6 repelling beads joined by 5 springs into a star with arms of 1, 1 and 3 springs

Classical beads a to f move in three dimensions. Each of the springs ab, bc, bd, de, ef has the energy r²/2, and each of the 15 pairs of beads adds 1/r, r being their distance. Springs can cross. Enclose the lowest energy E₀.

Bounds are rounded outwards (lower ones down, upper ones up), the best c down, and energies in other dimensions up. Gaps come from the printed bounds.

For any w > 0, 1/r ≥ m(w) − wr²/2 with m = (3/2)w^(1/3), and equality at w = 1/r³. Giving each pair a weight w leaves Σ m(w) plus a quadratic form in the positions, with the matrix Ω = L − L(w), where L is the springs' graph Laplacian and L(w) that of the weights. So Ω ⪰ 0 proves E₀ ≥ Σ m(w).

Equal weights. The degrees are 1, 3, 1, 2, 2, 1, and det(λ − L) = λ(λ − 1)(λ − 3)(λ³ − 6λ² + 8λ − 2). Its lowest nonzero root, 0.32487, must cover the eigenvalue 6w of L(w), so w = 0.05414 (rounded down) and E₀ ≥ 8.51.

Paths. There are 5, 5, 3, 2 pairs at graph distances D = 1, 2, 3, 4. Try w = c/D³. By Cauchy–Schwarz a pair's r² is at most D times the sum of r² along a shortest path, so it loads each spring there by c/D², shared equally among such paths. The loads, divided by c, are
bd: 1 + 3/4 + 3/9 + 2/16 = 2.2083
de: 1 + 2/4 + 3/9 + 2/16 = 1.9583
ab bc: 1 + 2/4 + 1/9 + 1/16 = 1.6736
ef: 1 + 1/4 + 1/9 + 2/16 = 1.4861
Loads up to 1 keep Ω ⪰ 0, so c ≈ 0.4528. The unrounded c gives m ≈ 1.1519, 0.5759, 0.3840, 0.2880 and E₀ ≥ 10.36. Testing Ω directly allows c = 0.5363, for 10.96.

Free weights. E is convex in the Gram matrix of the beads, so its minimum in 5 dimensions is easy to find, and its unrounded distances give the best w, here rounded down.
pairs | D | r | w | m
ab bc | 1 | 1.194 | 0.587 | 1.2559
bd | 1 | 1.358 | 0.399 | 1.1043
de | 1 | 1.266 | 0.492 | 1.1842
ef | 1 | 1.127 | 0.699 | 1.3312
ac | 2 | 1.893 | 0.147 | 0.7916
ad cd | 2 | 2.290 | 0.0832 | 0.6548
be | 2 | 2.624 | 0.0553 | 0.5715
df | 2 | 2.393 | 0.0729 | 0.6266
ae ce | 3 | 3.483 | 0.0236 | 0.4303
bf | 3 | 3.751 | 0.0189 | 0.3996
af cf | 4 | 4.577 | 0.0104 | 0.3274
Ω has the diagonal 0.149, 1.353, 0.149, 0.87, 0.707, 0.188, and exact elimination finds only the positive pivots 0.149, 0.207, 0.003, 0.142, 0.005. So E₀ ≥ 11.3458. Weights of 14 digits (<0.01 s) give 11.350892, and with the best of 150 descents in 3D,
11.350892 ≤ E₀ ≤ 11.350893.

Relative to the upper bound, the gap is 25% with equal weights, 8.7% with paths, 3.4% with the best c and under 0.0001% with free weights. The relaxed optimum spans 2 dimensions (numerically), with Σx² = 17.3, 1.79 along its principal axes. In a ground state the form ½ Σ Ω_ij x_i·x_j of the 14-digit weights can't exceed their gap, 1×10⁻⁶. Past its lowest 3, the eigenvalues of that Ω exceed 0.30, so the squared distances from a plane sum to at most 7×10⁻⁶. In 1D the best found is 12.268.